Diamagnetism and the Landau bound combined

(a) A particle in the plane has H = Π² + V, where Π = p − A and ħ = 2m = 1. The field curl A is B = 9r/2 + 8, and V = r⁴ − 2r². Enclose its lowest energy E₀ over all angular momenta.
(b) As in (a), with V = r⁴ − 3r².
(c) As in (a), with V = r⁴ − 4r².

Bounds are rounded outwards (lower ones down, upper ones up). Gaps and percentages come from the rounded numbers as printed.

(a) As [Π₁, Π₂] = iB, Π² − B is a square. By the diamagnetic inequality also Π² ≥ div W − W² for any radial field W, with div W = W′ + W/r. Mixing them in shares θ and 1 − θ gives H ≥ U = V + θB + (1 − θ)(div W − W²).

θ = 1 has U = r⁴ − 2r² + 9r/2 + 8, and
  U − 8 = r⁴ − 2r² + 9r/2 = r(r − 3/2)²(r + 2) + r³ + 7r²/4 ≥ 0
so E₀ ≥ 8.

θ = 0 with W = r²/2 has
  U = r⁴ − 2r² + (3r/2 − r⁴/4) = 3r⁴/4 − 2r² + 3r/2
  U = r(r − 1)²(3r/4 + 3/2) + r²/4 ≥ 0
so E₀ ≥ 0.

θ = 9/10 with W = 4r + 2/3 has
  U = r⁴ − 2r² + (9/10)(9r/2 + 8) + (1/10)(−16r² − 16r/3 + 68/9 + 2/(3r)) = r⁴ − 18r²/5 + 211r/60 + 358/45 + 1/(15r)
  r(U − 44/5) = r⁵ − 18r³/5 + 211r²/60 − 38r/45 + 1/15 = (r − 1)²[(256/135)(r − 3/16)² + r³ + 14r²/135] + r³/9 + r²/36 ≥ 0
so E₀ ≥ 44/5 = 8.8.

Upper bound. Take A azimuthal, of size 3r²/2 + 4r. Radial states see the potential 13r⁴/4 + 12r³ + 14r². The state ψ = e^(−a²r²/2) has ⟨rⁿ⁺²⟩/⟨rⁿ⟩ = (n + 2)/(2a²) and ⟨r⟩ = √π/(2a), and kinetic energy a². So ⟨H⟩ = a² + 13/(2a⁴) + 9√π/a³ + 14/a², which has a minimum near a = 2.28, and a = 7/3 gives E₀ ≤ 49/9 + 1053/4802 + 243√π/343 + 18/7 < 9.491.

So 8.800 ≤ E₀ ≤ 9.491, a gap of 7.1% of ⟨Π²⟩ (9.78). Numerically (uncertified) E₀ ≈ 9.4658. On the same scale the lower bounds 8.000, 0.000 and 8.800 miss it by 15%, 97% and 6.8%, and the upper by 0.26%.

(b) θ = 1 has U = r⁴ − 3r² + 9r/2 + 8, and
  U − 8 = r⁴ − 3r² + 9r/2 = r(r − 3/2)²(r + 2) + r³ + 3r²/4 ≥ 0
so E₀ ≥ 8.

θ = 0 with W = r²/2 has
  U = r⁴ − 3r² + (3r/2 − r⁴/4) = 3r⁴/4 − 3r² + 3r/2
  U + 7/6 = 3r⁴/4 − 3r² + 3r/2 + 7/6 = r(r − 4/3)²(3r/4 + 2) + (r − 37/36)² + 143/1296 ≥ 0
so E₀ ≥ −7/6 > −1.167.

θ = 9/10 with W = 2r + 1 has
  U = r⁴ − 3r² + (9/10)(9r/2 + 8) + (1/10)(−4r² − 4r + 3 + 1/r) = r⁴ − 17r²/5 + 73r/20 + 15/2 + 1/(10r)
  r(U − 171/20) = r⁵ − 17r³/5 + 73r²/20 − 21r/20 + 1/10 = (r − 1)²[(289/160)(r − 4/17)² + r³ + 7r²/160] + 3r⁴/20 + 3r³/20 ≥ 0
so E₀ ≥ 171/20 = 8.55.

Upper bound. Take A azimuthal, of size 3r²/2 + 4r. Radial states see the potential 13r⁴/4 + 12r³ + 13r². The state ψ = e^(−a²r²/2) has ⟨rⁿ⁺²⟩/⟨rⁿ⟩ = (n + 2)/(2a²) and ⟨r⟩ = √π/(2a), and kinetic energy a². So ⟨H⟩ = a² + 13/(2a⁴) + 9√π/a³ + 13/a², which has a minimum near a = 2.26, and a = 9/4 gives E₀ ≤ 81/16 + 1664/6561 + 64√π/81 + 208/81 < 9.285.

So 8.550 ≤ E₀ ≤ 9.285, a gap of 7.5% of ⟨Π²⟩ (9.79). Numerically (uncertified) E₀ ≈ 9.2710. On the same scale the lower bounds 8.000, −1.167 and 8.550 miss it by 13%, 107% and 7.4%, and the upper by 0.14%.

(c) θ = 1 has U = r⁴ − 4r² + 9r/2 + 8, and
  U − 8 = r⁴ − 4r² + 9r/2 = r²(r − 3/2)² + 3r(r − 25/24)² + 239r/192 ≥ 0
so E₀ ≥ 8.

θ = 0 with W = r² − r has
  U = r⁴ − 4r² + (−r⁴ + 2r³ − r² + 3r − 2) = 2r³ − 5r² + 3r − 2
  U + 7/3 = 2r³ − 5r² + 3r + 1/3 = 2r(r − 4/3)² + (1/3)(r − 1)² + r/9 ≥ 0
so E₀ ≥ −7/3 > −2.334.

θ = 9/10 with W = 1 has
  U = r⁴ − 4r² + (9/10)(9r/2 + 8) + (1/10)(1/r − 1) = r⁴ − 4r² + 81r/20 + 71/10 + 1/(10r)
  r(U − 206/25) = r⁵ − 4r³ + 81r²/20 − 57r/50 + 1/10 = (r − 1/5)²[(r − 1)²(r + 8/5) + (4/5)(r − 21/20)²] + r/125 + 9/12500 ≥ 0
so E₀ ≥ 206/25 = 8.24.

Upper bound. Take A azimuthal, of size 3r²/2 + 4r. Radial states see the potential 13r⁴/4 + 12r³ + 12r². The state ψ = e^(−a²r²/2) has ⟨rⁿ⁺²⟩/⟨rⁿ⟩ = (n + 2)/(2a²) and ⟨r⟩ = √π/(2a), and kinetic energy a². So ⟨H⟩ = a² + 13/(2a⁴) + 9√π/a³ + 12/a², which has a minimum near a = 2.24, and a = 9/4 gives E₀ ≤ 81/16 + 1664/6561 + 64√π/81 + 64/27 < 9.087.

So 8.240 ≤ E₀ ≤ 9.087, a gap of 8.6% of ⟨Π²⟩ (9.80). Numerically (uncertified) E₀ ≈ 9.0727. On the same scale the lower bounds 8.000, −2.334 and 8.240 miss it by 11%, 116% and 8.5%, and the upper by 0.15%.